Effective mass along ∇x from the ground state's density, in a simple cubic lattice with space group P4̄3m

In the infinite continuum, H = −∇² + (∇²√ρ)/√ρ has ground state √ρ, where

ρ = 1 − 0.3 C₁ − 0.1 C₂
C₁ = sin x sin y sin z
C₂ = cos 2x cos y + cos 2x cos z + cyclic

For small k along ∇x the lowest band is φ|k|². Bound φ = m/m*, which is also a mean-field condensate's superfluid fraction at this density. “+ cyclic” adds the two images, under x → y → z → x, of all the terms before it in its sum.

Bounds are rounded outwards (lower ones down, upper ones up). Percentages come from the printed numbers.

For periodic u, the state √ρ exp(iκ(x + u)) has energy κ²J, where J = ⟨ρ|∇(x + u)|²⟩ is a mean over the cell. The best u is exact to order κ², so φ = min J. Subdividing the cell proves 0.39 ≤ ρ ≤ 1.61, so φ ≥ 0.39. By Cauchy–Schwarz, any conserved current also gives a lower bound. A uniform one gives φ ≥ 1/⟨1/ρ⟩ ≥ 0.97, and straight streamlines (Leggett) the mean of each line's harmonic mean, φ ≥ 0.97. At fixed x, ρ averages to 1, so no u(x) improves on φ ≤ 1.

Any u has a residual r = ∇·ρ∇(x + u), and correcting it would lower J by exactly ⟨r (−∇·ρ∇)⁻¹ r⟩. Replacing ρ there by its extremes puts the minimum between J − R/0.39 and J − R/1.61, where R = ⟨r (−∇²)⁻¹ r⟩. These 27 waves are needed, with −∇²f = tf:

wave | t | mean square
f₁ = cos x sin y sin z | 3 | 1/8
f₂ = sin 2x cos y + sin 2x cos z | 5 | 1/2
f₃ = sin x cos 2y + sin x cos 2z | 5 | 1/2
f₄ = sin x cos y + sin x cos z | 2 | 1/2
f₅ = sin y sin z | 2 | 1/4
f₆ = sin 2x | 4 | 1/2
f₇ = cos 2x sin y sin z | 6 | 1/8
f₈ = sin 2x cos y cos z | 6 | 1/8
f₉ = cos x sin 2y sin z + cos x sin y sin 2z | 6 | 1/4
f₁₀ = sin x cos 2y cos z + sin x cos y cos 2z | 6 | 1/4
f₁₁ = sin 2x cos 2y + sin 2x cos 2z | 8 | 1/2
f₁₂ = sin 3x cos y + sin 3x cos z | 10 | 1/2
f₁₃ = sin x cos 3y + sin x cos 3z | 10 | 1/2
f₁₄ = sin 3y sin z + sin y sin 3z | 10 | 1/2
f₁₅ = sin 2x cos 2y cos 2z | 12 | 1/8
f₁₆ = cos 3x sin 2y sin z + cos 3x sin y sin 2z | 14 | 1/4
f₁₇ = sin 3x cos 2y cos z + sin 3x cos y cos 2z | 14 | 1/4
f₁₈ = cos 2x sin 3y sin z + cos 2x sin y sin 3z | 14 | 1/4
f₁₉ = sin 2x cos 3y cos z + sin 2x cos y cos 3z | 14 | 1/4
f₂₀ = cos x sin 3y sin 2z + cos x sin 2y sin 3z | 14 | 1/4
f₂₁ = sin x cos 3y cos 2z + sin x cos 2y cos 3z | 14 | 1/4
f₂₂ = sin 4x | 16 | 1/2
f₂₃ = sin 4x cos y cos z | 18 | 1/8
f₂₄ = sin 3x cos 3y + sin 3x cos 3z | 18 | 1/2
f₂₅ = sin x cos 4y cos z + sin x cos y cos 4z | 18 | 1/4
f₂₆ = sin 4x cos 2y + sin 4x cos 2z | 20 | 1/2
f₂₇ = sin 2x cos 4y + sin 2x cos 4z | 20 | 1/2

∇x·∇C₁ = f₁ and ∇x·∇C₂ = −2 f₂ − f₃. So u = 0 has r = −0.3 f₁ + 0.2 f₂ + 0.1 f₃ and R = 0.3²×(1/8)/3 + 0.2²×(1/2)/5 + 0.1²×(1/2)/5 ≈ 0.008750, giving 0.9775 ≤ φ ≤ 0.9946. Next vary u in f₁, f₂ and f₃.

−∇·(C₁∇f₁) = (1/4) f₆ − (1/2) f₁₁ + (3/4) f₁₅
−∇·(C₂∇f₁) = −f₇ + f₁₄ + (3/2) f₁₆ + (3/2) f₁₈ + (3/2) f₂₀
−∇·(C₁∇f₂) = f₉ − 2 f₁₆
−∇·(C₂∇f₂) = (1/4) f₄ + 3 f₈ + (3/2) f₁₀ + 2 f₁₁ + (5/4) f₁₂ + (5/4) f₁₃ + 6 f₁₅ + (7/2) f₁₇ + (7/2) f₁₉ + 4 f₂₂ + 9 f₂₃ + (9/4) f₂₄ + (5/2) f₂₆
−∇·(C₁∇f₃) = −f₅ + 2 f₇ + (3/2) f₁₄ − 2 f₁₈
−∇·(C₂∇f₃) = (1/4) f₄ + f₆ + (5/4) f₁₂ − (5/4) f₁₃ + 6 f₁₅ + (7/2) f₁₇ + (7/2) f₂₁ + (9/4) f₂₄ + (9/2) f₂₅ + (5/2) f₂₇

With coefficients c₁, c₂ and c₃, J = 1 + 0.075 c₁ − 0.2 c₂ − 0.1 c₃ + 0.375 c₁² + 2.5 c₂² + 2.5 c₃². Near its minimum, u = −0.1 f₁ + 0.04 f₂ + 0.02 f₃ has J ≈ 0.991250 and
r = 0.0015 f₄ − 0.006 f₅ − 0.0055 f₆ + 0.022 f₇ + 0.012 f₈ + 0.012 f₉ + 0.006 f₁₀ + 0.023 f₁₁ + 0.0075 f₁₂ + 0.0025 f₁₃ − 0.001 f₁₄ + 0.0135 f₁₅ − 0.039 f₁₆ + 0.021 f₁₇ − 0.027 f₁₈ + 0.014 f₁₉ − 0.015 f₂₀ + 0.007 f₂₁ + 0.016 f₂₂ + 0.036 f₂₃ + 0.0135 f₂₄ + 0.009 f₂₅ + 0.01 f₂₆ + 0.005 f₂₇.
Then R ≈ 0.000150 (its largest parts being 22% from f₁₁, 18% from f₁₆ and 8.7% from f₁₈), so 0.99086 ≤ φ ≤ 0.99116. The best u has the symmetry of ∇x·∇ρ, and all such waves up to a cutoff give:

symmetrized waves in u | J ≤ | φ ≥ | φ ≤ | width/(1 − φ) | time
9 with t ≤ 5 | 0.99125 | 0.99087 | 0.99116 | 3.3% | 23 ms
20 with t ≤ 9 | 0.99119 | 0.99095 | 0.99114 | 2.1% | 1 ms
46 with t ≤ 17 | 0.991114 | 0.991057 | 0.991101 | 0.49% | 7 ms
107 with t ≤ 30 | 0.9910906 | 0.9910883 | 0.9910901 | 0.020% | 17 ms
247 with t ≤ 54 | 0.99108957 | 0.99108950 | 0.99108955 | 0.00056% | 82 ms

So 1.00899055 ≤ m*/m ≤ 1.00899062. Second order in ρ − 1 gives 1 − 0.008750, which is provably too high, by about 1.8% of 1 − φ.

Changing the modulation gives:

ρ | second order | certified φ
1 − 0.15 C₁ − 0.05 C₂ | 0.99781 | [0.99780, 0.99781]
1 − 0.1 C₂ | 0.99500 | [0.99492, 0.99493]
1 − 0.3 C₁ | 0.99625 | [0.99622, 0.99623]